From density inequalities to an energy bound: Tl²⁸⁺

Tl²⁸⁺ (iodine-like thallium) has 53 electrons and a fixed nucleus, with H = Σᵢ(−½∇ᵢ² − 81/rᵢ) + W (continuum, nonrelativistic, atomic units), where W sums 1/rᵢⱼ over 1378 pairs. A state with density ρ has kinetic energy T ≥ K∫ρ^(5/3) with K = 2.235 (Lieb–Thirring, with Frank, Hundertmark, Jex and Nam's constant), and ⟨W⟩ ≥ D(ρ) − C∫ρ^(4/3) with C = 1.68 (Lieb–Oxford), where D is the Hartree energy. Use them to bound Tl²⁸⁺'s lowest energy E.

Bounds are rounded outwards (lower ones down, upper ones up). Gaps and percentages come from the printed numbers.

The Hartree–Fock determinant [Kr] 4d¹⁰ 4f⁷ ⁸S° gives E ≤ −18595. It has T = 18595 against K∫ρ^(5/3) = 13771, and a repulsion 319 below its Hartree energy against the allowance C∫ρ^(4/3) = 692 (ρ spherically averaged). So Lieb–Thirring gives away 4824, or 26% of T, and Lieb–Oxford 373.

Without W, Lieb–Thirring gives E ≥ −1.471 × 81² × 53^(1/3) ≥ −36253, where the exact shells give −81²(2/2 + 8/8 + 18/18 + 25/32) ≥ −24809. To keep W, use D(ρ) ≥ ∫Vρ − D(σ), which drops D(ρ − σ) ≥ 0. Here σ is a sum of Gaussians of charges q and radii a, with the potential V = Σq erf(r/a)/r. Then E ≥ 53μ − D(σ) + ∫min[Kρ^(5/3) − Cρ^(4/3) − (81/r − V + μ)ρ], minimized over ρ at each point. With (q, a) = (0.82, 0.0059), (4.9, 0.028), (15.6, 0.088), (31.4, 0.24) and μ = −46, E ≥ −28554. That is still 3745 below the bare shells.

Instead, apply Lieb–Thirring only to a share ε of T, just to tame the concave term, and keep the rest exact. As f(ρ) = εKρ^(5/3) − Cρ^(4/3) ≥ −C²ρ/(4εK), that costs about εT + 53C²/(4εK) = 18595ε + 16.7/ε, which suggests ε ≈ 0.030. The full bound is best at ε = 0.029, which leaves 53 electrons in h = −0.4855∇² − 81/r + V − C²/(0.116K), a shift of about 10.9. Then (q, a) = (1.3, 0.011), (5.4, 0.042), (15.7, 0.12), (30.5, 0.33) gives D(σ) ≤ 5641.27 (the unrounded sum of self-energies near 61.3, 277, 819, 1125 and cross terms near 182, 191, 136, 752, 559, 1539) and, per electron, the lower bounds 1s² −2925.64, 2s² −523.45, 2p⁶ −504.12, 3s² −155.32, 3p⁶ −146.48, 3d¹⁰ −130.32, 4s² −64.64, 4p⁶ −60.81, 4d¹⁰ −53.88, 4f⁷ −44.65, so E ≥ −13761.11 − 5641.27 ≥ −19403.

A better line under f is a tangent to its convex envelope g, taken at the local value of σ: f(ρ) ≥ g(σ) + g′(σ)(ρ − σ). For ε = 0.041, g = f above ρ = (C/(2εK))³ = 770, where the determinant has about 14 electrons. Now h = −0.4795∇² − 81/r + V + g′(σ), with (q, a) = (0.19, 0.0057), (1.2, 0.013), (5.4, 0.044), (15.8, 0.12), (30.4, 0.33). The tables give its terms at a few radii (adding V's parts as rounded), and then its filled levels beside the unscreened ones.

r | σ | V | g′(σ)
0.01 | 75400 | 19 + 87 + 136 + 148 + 104 = 494 | 178
0.02 | 20200 | 9 + 58 + 130 + 147 + 104 = 448 | 52.3
0.05 | 4660 | 4 + 24 + 96 + 140 + 103 = 367 | 5.19
0.1 | 1020 | 2 + 12 + 54 + 120 + 101 = 289 | −7.07
0.2 | 207 | 0.9 + 6.0 + 27.0 + 77.5 + 92.5 = 203.9 | −7.70
0.5 | 15.3 | 0.4 + 2.4 + 10.8 + 31.6 + 58.8 = 104.0 | −7.70
1 | 0.0156 | 0.2 + 1.2 + 5.4 + 15.8 + 30.4 = 53.0 | −7.70

subshell | electrons | −81²/(1.918n²) | determinant's orbital energy | level ≥
1s | 2 | −3421 | −2885 | −2838.35
2s | 2 | −855 | −518 | −513.33
2p | 6 | −855 | −499 | −496.65
3s | 2 | −380 | −150 | −151.49
3p | 6 | −380 | −141 | −143.48
3d | 10 | −380 | −125 | −128.53
4s | 2 | −214 | −57.3 | −61.45
4p | 6 | −214 | −53.3 | −57.84
4d | 10 | −214 | −45.9 | −51.17
4f | 7 | −214 | −36.9 | −41.99

With D(σ) ≤ 5664.82 (the unrounded sum of self-energies near 2.53, 44.2, 264, 830, 1117 and cross terms near 18.1, 26.1, 28.2, 19.7, 159, 177, 125, 753, 556, 1543) and ∫[σg′(σ) − g(σ)] ≤ 194.56, E ≥ −13407.99 − 5664.82 − 194.56 ≥ −19268. Other shares, with σ refitted, give:

ε | constant shift: E ≥ | tangent: E ≥ | gain
0.01 | −20137 | −20135 | 2
0.02 | −19489 | −19452 | 37
0.08 | −20078 | −19392 | 686
0.2 | −22933 | −20029 | 2904

Evaluating each step in the determinant splits the gap (uncertified):

step | constant, ε = 0.029 | tangent, ε = 0.041
Lieb–Oxford | 373 | 373
Lieb–Thirring on εT | 140 | 198
replacing f by a line | 284 | 94
D(ρ − σ) | 1 | 1
the rest (orbital relaxation, mesh and rounding) | 10 | 7

The pointwise, constant and tangent bounds miss the determinant by 54%, 4.3% and 3.6% of its energy. In the last, Lieb–Oxford causes 55% of the gap. The bound −19268 closes 89% of the bare shells' gap. Onsager's smearing, which needs no share of T, gives the best bound, E ≥ −18896. The pointwise, constant and tangent bounds took 0.3, 0.7 and 4 seconds, but the constant one started from the σ of Onsager's bound, which took 3.